Bose–Hubbard model on the chain with third neighbours at filling 1/2

Each site of the infinite chain with third neighbours (short bonds join i to i + 1, and long bonds i to i + 3) holds any number of bosons, n = b†b. A site has 2 short bonds and 2 long bonds.
H = −Σ_short K_ij − ½ Σ_long K_ij + Σ u_i, with K_ij = b_i†b_j + h.c. and u = 5n(n − 1).
Bound e, the lowest energy per site at mean density ⟨n⟩ = 1/2.

Bounds and percentage ranges are rounded outwards (lower ends down, upper ends up). Gaps and other percentages come from the printed numbers.

Anderson's bound writes H as a sum of overlapping cluster Hamiltonians h, each at least its lowest level. Single bonds need no chemical potential here. Each h conserves N = Σ n, so small N can be diagonalized (levels at or near the minimum are rounded down, to certified floors). For the tail of large N, h is bounded by a sum of one-site floors, since ±K_ij ≤ n_i + n_j.
A short bond has h = −K₁₂ + (1/3)(u₁ + u₂). On |1, 1⟩, |2, 0⟩ (symmetrized) it is [0, −2; −2, 10/3]. For N = 0…2 the lowest levels are 0, −1.0001, −0.937. For whole n the floor is (5/3)n² − (8/3)n ≥ 2n − 3 on each end, so h ≥ 2N − 6, which is at least 0 from N = 3 on.
A long bond has 1/2 times the h of a short bond.
So e ≥ −1.0001 − 0.5001 ≥ −1.501.

For the star of bonds around a site, let h be 0.53u + 0.56n at the centre, plus the mean of 0.31u + 0.38n − K over its 2 short neighbours, plus the mean of 0.16u + 0.15n − 0.5K over its 2 long neighbours. For N = 0…7 the lowest levels are 0, −0.454, −0.5981, −0.5988, −0.456, −0.044, 0.68, 1.609. For whole n the floor is 2.65n² − 3.59n ≥ n − 1.94 on the centre, 0.775n² − 1.085n ≥ n − 1.31 on each of 2 tips and 0.4n² − 0.575n ≥ n − 1.55 on each of 2 tips, so h ≥ N − 7.66, which is at least 0.34 from N = 8 on. The stars add up to H with u replaced by u + 1.09n, so e ≥ −0.545 − 0.5988 ≥ −1.144.

Trial states bound e from above. The best Gutzwiller product of one-site states that was found has probabilities P(0), P(1), … ≈ 0.520, 0.461, 0.019, <0.001, … with |⟨b⟩| = 0.63. From its unrounded amplitudes, on-site energy 0.198 and hopping −1.175 give e ≤ −0.977. Products of clusters of 2 sites, holding 1/2 of the short bonds, give −0.998. Matrix-product states of bond dimension 2, 4, 8 and 12 give −1.043, −1.056, −1.059 and −1.059.

In the table, a cluster's bonds first have equal weights within a class, each with its share of its ends. Then each u, n and bond gets its own weight. The chemical potential is optimized for every entry. Sectors up to the listed N are certified one by one, on symmetric states, which hold the lowest level by Perron–Frobenius. Two 4-rings on one bond include any other bond among their sites. A double star is a bond and every bond that touches it. 'With all neighbours' adds every adjacent site, and all bonds among them. Gaps from the reweighted bounds to −1.059 are relative to T = 1.22, the size of the hopping energy in the matrix-product state.
clusters | sites | N ≤ | states in the largest sector | e ≥ (equal) | e ≥ (reweighted) | gap | seconds
bonds | 2, 2 | 24 | 13 | −1.501 | −1.501 | 36% | 0.3
4-rings | 4, 4 | 6 | 44 | −1.224 | −1.223 | 13% | 0.3
4 consecutive sites | 4 | 6 | 44 | −1.225 | −1.223 | 13% | 0.2
stars | 5 | 8 | 175 | −1.145 | −1.144 | 7.0% | 0.4
5 consecutive sites | 5 | 8 | 255 | −1.141 | −1.141 | 6.7% | 0.2
two 4-rings on one bond | 6, 6 | 11 | 4368 | −1.151 | −1.149 | 7.4% | 31
6 consecutive sites | 6 | 9 | 1001 | −1.142 | −1.137 | 6.4% | 0.8
7 consecutive sites | 7 | 10 | 4032 | −1.110 | −1.106 | 3.9% | 1
double stars | 8, 8 | 14 | 20726 | −1.128 | −1.110 | 4.2% | 14
8 consecutive sites | 8 | 11 | 15912 | −1.112 | −1.103 | 3.6% | 3
bonds with all neighbours | 8, 8 | 11 | 15912 | −1.112 | −1.103 | 3.6% | 9
9 consecutive sites | 9 | 13 | 101850 | −1.096 | −1.089 | 2.5% | 63

Once averaged over the lattice's symmetries, a state has the same ⟨n⟩, ⟨u⟩ and ⟨K⟩ throughout each class, and reweighting exploits that. The optimum of the equally weighted 9 consecutive sites has these uncertified averages:
part | averages | its best share of the class's u or K
α: 2 sites of degree 2 | ⟨n⟩ = 0.51, ⟨u⟩ = 0.145 | 0.07
β: 2 sites of degree 3 | ⟨n⟩ = 0.51, ⟨u⟩ = 0.156 | 0.14
γ: 2 sites of degree 4 | ⟨n⟩ = 0.50, ⟨u⟩ = 0.159 | 0.36
δ: 2 sites of degree 3 | ⟨n⟩ = 0.50, ⟨u⟩ = 0.155 | 0.21
ε: 1 site of degree 4 | ⟨n⟩ = 0.49, ⟨u⟩ = 0.157 | 0.22
2 short bonds α–β | ⟨K⟩ = 0.89 | 0.09
2 long bonds α–γ | ⟨K⟩ = 0.82 | 0.27
2 short bonds β–δ | ⟨K⟩ = 0.85 | 0.16
2 long bonds β–ε | ⟨K⟩ = 0.79 | 0.38
2 short bonds δ–γ | ⟨K⟩ = 0.84 | 0.29
2 long bonds δ–γ | ⟨K⟩ = 0.79 | 0.35
2 short bonds γ–ε | ⟨K⟩ = 0.82 | 0.46
After reweighting, ⟨u⟩ = 0.158 on sites, ⟨K⟩ = 0.85 on short bonds and ⟨K⟩ = 0.80 on long bonds. Leaving the weights of n, of u or of the bonds unoptimized gives −1.092, −1.094 or −1.096. With all weights free, also making equivalent sites agree on every P(n) up to n = 4 adds nothing visible. At the reweighted optimum (−1.089) the 9-site cluster has N = 4 and 5 with weights 0.50 and 0.50, and P(n) ≈ 0.516, 0.469, 0.015, <0.001, … on a site of degree 4, against 0.516, 0.468, 0.016, <0.001, … in the matrix-product state. Thus −1.089 ≤ e ≤ −1.059, and the Gutzwiller bound is too high by 6.7% to 9.2% of T.

With the hopping scaled by s, using reweighted 7 consecutive sites:
s | e ≥ | Gutzwiller e ≤ | its largest |⟨b⟩|
1/4 | −0.240 | −0.201 | 0.54
1/2 | −0.508 | −0.433 | 0.57
3/4 | −0.798 | −0.693 | 0.60
5/4 | −1.427 | −1.279 | 0.64
3/2 | −1.758 | −1.595 | 0.66
2 | −2.442 | −2.256 | 0.67
As e is concave in s, the true hopping energy at s = 1 is at least (−2.442 + 1.059)/1 = −1.383 and at most (−1.059 + 0.508)/0.5 = −1.102.